A correlation in the Ising ferromagnet on the dual bow-tie lattice

The infinite dual bow-tie lattice has sites A, B and C in each cell (x,y). The bonds are A–B, A–B(1,0), A–C(0,−1), B–C, B–C(−1,0) and their translates, where a bare letter means cell 0. Each site has a spin + or −, and δᵢⱼ is 1 for equal spins and 0 otherwise. The Boltzmann weight has a factor (5/2)^δᵢⱼ for each bond. Up to a shift of the energy's zero, that is H = −ΣJσᵢσⱼ with βJ = 0.458. Bound ⟨δᵢⱼ⟩ on sites A and B, averaged over the lattice's symmetries, in any periodic Gibbs state.

Bounds are rounded outwards (lower ones down, upper ones up), and the gaps between them come from the printed numbers.

Averaging over lattice symmetries and reversing all spins keeps a state Gibbs. In a Gibbs state any finite set of free sites has Boltzmann probabilities given its boundary (the Dobrushin–Lanford–Ruelle equations), but the boundary's distribution is unknown. So any quantity's average lies between its least and greatest conditional mean, and terms that average to zero by symmetry may be added to it first. The tables give these conditional means, with one boundary state for each distinct row of means, and in each ⟨X⟩ is the wanted average.

Let site 0 = A be free, with the boundary 1 = B, 2 = B(1,0), 3 = C(0,−1). Take X = (δ₀₁ + δ₀₂)/2.
boundary | odds +:− | X
+++ | 125:8 | 125/133
++− | 5:2 | 5/7
+−+ | 5:2 | 1/2
X is least at +−+, so ⟨X⟩ ≥ 1/2. X is greatest at +++, so ⟨X⟩ ≤ 125/133.

Let sites 0 = A and 1 = B be free, with the boundary 2 = B(1,0), 3 = C(0,−1), 4 = A(−1,0), 5 = C, 6 = C(−1,0). Take X = δ₀₁, Y = δ₀₂, V = δ₁₄ and W = δ₂₅. By symmetry ⟨X⟩ = ⟨Y⟩, ⟨V⟩ = ⟨W⟩ and ⟨X⟩ = ⟨W⟩.
boundary | odds ++:+−:−+:−− | X | Y | V | W | X − (7/20)(X − Y) + (3/20)(V − W) − (1/12)(X − W) | X + (1/7)(X − Y) − (3/19)(V − W) + (5/19)(X − W)
+++++ | 3125:80:200:32 | 451/491 | 0.932 | 475/491 | 1 | 0.925 | 0.900
++++− | 125:20:8:8 | 19/23 | 145/161 | 19/23 | 1 | 0.841 | 0.797
+++−+ | 125:20:8:8 | 19/23 | 145/161 | 19/23 | 0 | 0.907 | 1017/1127
+++−− | 125:125:8:50 | 25/44 | 125/154 | 19/44 | 0 | 0.671 | 0.615
++−++ | 125:20:8:8 | 19/23 | 145/161 | 4/23 | 1 | 0.743 | 0.900
++−+− | 125:125:8:50 | 25/44 | 125/154 | 25/44 | 1 | 0.625 | 0.488
++−−+ | 125:125:8:50 | 25/44 | 125/154 | 25/44 | 0 | 0.691 | 0.593
++−−− | 500:3125:32:1250 | 250/701 | 0.739 | 625/701 | 0 | 0.594 | 0.255
+−+++ | 625:16:250:40 | 5/7 | 641/931 | 125/133 | 1 | 0.720 | 0.652
+−++− | 25:4:10:10 | 5/7 | 29/49 | 5/7 | 1 | 0.652 | 0.702
+−+−+ | 25:4:10:10 | 5/7 | 29/49 | 5/7 | 0 | 0.719 | 0.807
+−+−− | 10:10:4:25 | 5/7 | 20/49 | 2/7 | 0 | 0.590 | 0.901
+−−++ | 25:4:10:10 | 5/7 | 29/49 | 2/7 | 1 | 247/420 | 0.769
+−−+− | 10:10:4:25 | 5/7 | 20/49 | 5/7 | 1 | 247/420 | 0.728
+−−−+ | 10:10:4:25 | 5/7 | 20/49 | 5/7 | 0 | 0.655 | 0.833
+−−−− | 40:250:16:625 | 5/7 | 290/931 | 125/133 | 0 | 0.655 | 0.811
X − (7/20)(X − Y) + (3/20)(V − W) − (1/12)(X − W) is least at +−−++ and +−−+−, so ⟨X⟩ ≥ 247/420. X + (1/7)(X − Y) − (3/19)(V − W) + (5/19)(X − W) is greatest at +++−+, so ⟨X⟩ ≤ 1017/1127.

Let sites 0 = A, 1 = A(1,0) and 2 = B(1,0) be free, with the boundary 3 = B, 4 = C(0,−1), 5 = B(2,0), 6 = C(1,−1), 7 = C(1,0), 8 = C. Take X = (δ₀₂ + δ₁₂)/2, Y = (δ₀₃ + δ₁₅)/2, V = (δ₃₈ + δ₅₇)/2 and W = (δ₀₃ + δ₁₅ + δ₂₇ + δ₂₈ + δ₃₈ + δ₅₇)/6. By symmetry ⟨Y⟩ = ⟨V⟩ and ⟨X⟩ = ⟨W⟩.
boundary | X | Y | V | W | X + (3/20)(Y − V) − (2/7)(X − W) | X + (1/11)(Y − V) + (1/3)(X − W)
++++++ | 83/91 | 0.930 | 1 | 0.963 | 0.916 | 0.889
+++++− | 0.7980 | 0.8909 | 1/2 | 0.6303 | 0.809 | 0.8894
++++−− | 125/238 | 0.797 | 0 | 0.477 | 0.631 | 0.614
+++−++ | 578/721 | 578/721 | 1 | 0.908 | 0.802 | 0.748
+++−+− | 5/7 | 5/7 | 1/2 | 4/7 | 0.706 | 0.781
+++−−− | 0.576 | 0.576 | 0 | 0.448 | 0.626 | 0.671
++−+++ | 578/721 | 0.621 | 1/2 | 491/721 | 0.785 | 0.853
++−++− | 5/7 | 263/406 | 0 | 233/609 | 0.717 | 0.884
++−+−+ | 5/7 | 263/406 | 1 | 436/609 | 0.662 | 0.682
++−+−− | 0.5762 | 0.6906 | 1/2 | 0.6525 | 0.627 | 0.568
++−−++ | 163/266 | 110/133 | 1/2 | 0.7297 | 0.695 | 0.604
++−−+− | 163/266 | 110/133 | 0 | 353/798 | 0.688 | 0.745
++−−−+ | 163/266 | 110/133 | 1 | 619/798 | 0.633 | 0.543
+−+−++ | 5/7 | 19/29 | 1 | 73/87 | 0.698 | 0.641
+−+−+− | 5/7 | 1/2 | 1/2 | 1/2 | 0.653 | 0.786
+−+−−− | 5/7 | 10/29 | 0 | 35/87 | 0.677 | 0.850
+−−+++ | 5/7 | 1/2 | 1/2 | 18/29 | 0.688 | 0.745
+−−++− | 5/7 | 1/2 | 0 | 1/3 | 0.680 | 0.887
+−−+−+ | 5/7 | 1/2 | 1 | 2/3 | 3679/5880 | 0.685
X + (3/20)(Y − V) − (2/7)(X − W) is least at +−−+−+, so ⟨X⟩ ≥ 3679/5880. X + (1/11)(Y − V) + (1/3)(X − W) is greatest at +++++−, so ⟨X⟩ ≤ 0.8894.

Using every such identity gives a linear program for the boundary states' probabilities. Each row below adds one set of free sites, which replaces any that it contains. Gaps are relative to |⟨δᵢⱼ⟩ − 1/2|, the distance from random states, which is 0.262 at the Monte Carlo estimate ⟨δᵢⱼ⟩ ≈ 0.762.
region added | unknowns | ⟨δᵢⱼ⟩ ≥ | ⟨δᵢⱼ⟩ ≤ | gap | time
each single site | 8 | 0.500 | 0.940 | 168% | 0.01 s
C(0,−1), A | 10 | 0.500 | 0.923 | 161% | <0.01 s
A, B | 21 | 0.613 | 0.886 | 104% | 0.02 s
A, B, C | 15 | 0.615 | 0.881 | 102% | 0.01 s
A, A(1,0), B(1,0) | 35 | 0.649 | 0.867 | 83% | 0.02 s
A, B, C, B(1,0) | 39 | 0.663 | 0.867 | 78% | 0.03 s
A, C, A(1,0), B(1,0), C(1,0) | 33 | 0.663 | 0.864 | 77% | 0.02 s
A, B, C, A(1,0), B(1,0), C(1,0) | 41 | 0.693 | 0.844 | 58% | 0.04 s
A, C, A(1,0), B(1,0), C(1,0), A(0,1), A(1,1) | 72 | 0.698 | 0.832 | 51% | 0.1 s
A, C, A(1,0), B(1,0), C(1,0), A(2,0), B(2,0), C(2,0) | 80 | 0.707 | 0.825 | 45% | 0.1 s

In row 9, the range is [0.645, 0.876] from one region and its own symmetries alone, the same with identities between single sites and [0.698, 0.833] with those between pairs. The largest shifts, in total variation, that each neighbour alone can cause in a site's distribution sum to as much as 4×21/58 ≈ 1.45, so Dobrushin's criterion does not apply. With the weight (5/2)^(δᵢⱼ) changed to w^(δᵢⱼ), row 9 gives [0.571, 0.575] at w = 4/3, [0.624, 0.645] at w = 5/3, [0.746, 0.969] at w = 4 and [0.760, 0.993] at w = 6.